Barta bounds for the 1sσ level of FeH²⁶⁺ at R = 0.2

An electron in ℝ³ has H = −½Δ − 26/r_A − 1/r_B in atomic units, with A and B fixed 0.2 apart. With ξ = (r_A+r_B)/0.2 and η = (r_B−r_A)/0.2, 1sσ is f(ξ)g(η), where f has no node and g has no node. We enclose its energy E without any integral.

Bounds are rounded outwards (lower ones down, upper ones up). Gaps come from the printed bounds.

The atomic ψ = exp(−26r_A) has Hψ/ψ = −338 − 1/r_B, which has no floor. With both cusps, exp(−26r_A − r_B) has Hψ/ψ = −677/2 − 26cos θ, where AB subtends θ at the electron, so −729/2 ≤ E ≤ −625/2.

For E = −50p², 2r_Ar_B(H−E) acts on fg as the sum of
X = −(ξ²−1)∂² − 2ξ∂ + p²(ξ²−1) − 5.4ξ and Y = −(1−η²)∂² + 2η∂ + p²(1−η²) − 5η.
X's lowest eigenvalue α and Y's lowest β grow with p and cancel at 1sσ, so α + β ≥ 0 at some p proves E ≥ −50p². By Barta's inequality they lie within the ranges of Xf/f and Yg/g for positive trial functions.

From below, take p = 2.63, t = (ξ−1)/(ξ+1) in [0,1), and f = (ξ+1)^(0.03) e^(−2.63ξ). Then Xf/f has the term (5.26×1.03 − 5.4)ξ ≥ 0.0178, and the rest is −0.1878 − 0.0009t, which runs from −0.1878 at t = 0 to −0.1887 at 1. Adding the ξ term's 0.0178, α ≥ −0.171.
Put g = exp(∫v dη) with v = 2.5 + 0.1η. Then Yg/g = 6.9169 − 5η − 6.9169η² − (1−η²)(6.35 + 0.5η + 0.01η²) + 2η(2.5 + 0.1η)
= 0.5669 − 0.5η − 0.3769η² + 0.5η³ + 0.01η⁴,
whose turning and end values are 0.2000 at η = −1, 0.6752 at −0.38, 0.1816 at 0.87 and 0.2000 at 1. So β ≥ 0.181, α + β ≥ 0.01, and E ≥ −50(2.63)² ≥ −345.9. Here and below, coefficients are shown rounded, but each step and value uses the exact ones.

From above, take p = 2.615, and f = (ξ+1)^(0.03) e^(−2.615ξ). Then Xf/f has the term (5.23×1.03 − 5.4)ξ ≤ −0.0131, and the rest is −0.1869 − 0.0009t, which runs from −0.1869 at t = 0 to −0.1878 at 1. Adding the ξ term's −0.0131, α ≤ −0.200.
Put g = exp(∫v dη) with v = 2.58 + 0.01η. Then Yg/g = 6.8382 − 5η − 6.8382η² − (1−η²)(6.6664 + 0.0516η + 0.0001η²) + 2η(2.58 + 0.01η)
= 0.1718 + 0.1084η − 0.1519η² + 0.0516η³ + 0.0001η⁴,
whose turning and end values are −0.1400 at η = −1, 0.1946 at 0.47 and 0.1800 at 1. So β ≤ 0.195, α + β ≤ −0.005, and E ≤ −50(2.615)² ≤ −341.9.

At p = 2.63, β's floor 0.181 becomes −4.80 without the coefficient 2.5 and 0.00 without the coefficient 0.1. Without (ξ+1)^(0.03), Xf/f would fall like −0.14ξ and give no bound.

Tuning p and the polynomials in the two exponents, of the listed degrees in t and η, gives these bounds on E. It starts from a fit to the finite-difference results below. The slack is how far the floors lie under α and β at the true p.
degrees | lower | upper | gap/(−E) | slack under α, β | time
0, 0 | −1291 | −51 | 362% | 0.0009, 5 | 4 ms
0, 1 | −365 | −342 | 6.7% | 0.0009, 0.2 | 60 ms
1, 2 | −344.7 | −342.9 | 0.52% | 5×10⁻⁶, 0.02 | 0.1 s
1, 3 | −343.27 | −342.98 | 0.085% | 5×10⁻⁶, 0.004 | 0.1 s
2, 4 | −343.046 | −342.997 | 0.014% | <10⁻⁶, 0.0007 | 0.2 s
3, 6 | −343.0048 | −343.0014 | 0.00099% | <10⁻⁶, 3×10⁻⁵ | 0.3 s
4, 8 | −343.00273 | −343.00244 | 8.5×10⁻⁵% | <10⁻⁶, 2×10⁻⁶ | 0.4 s

Finite differences, uncertified, give E ≈ −343.003 and α = −β ≈ −0.1926. At degree 2, the best Yg/g touches its floor at −1.00 (weight 0.07) and 0.84 (weight 0.93), the weights being the Lagrange multipliers of the search for the highest floor. As a distribution these have ⟨η⟩ = 0.71 and ⟨η²⟩ = 0.73, against the true 0.81 and 0.69.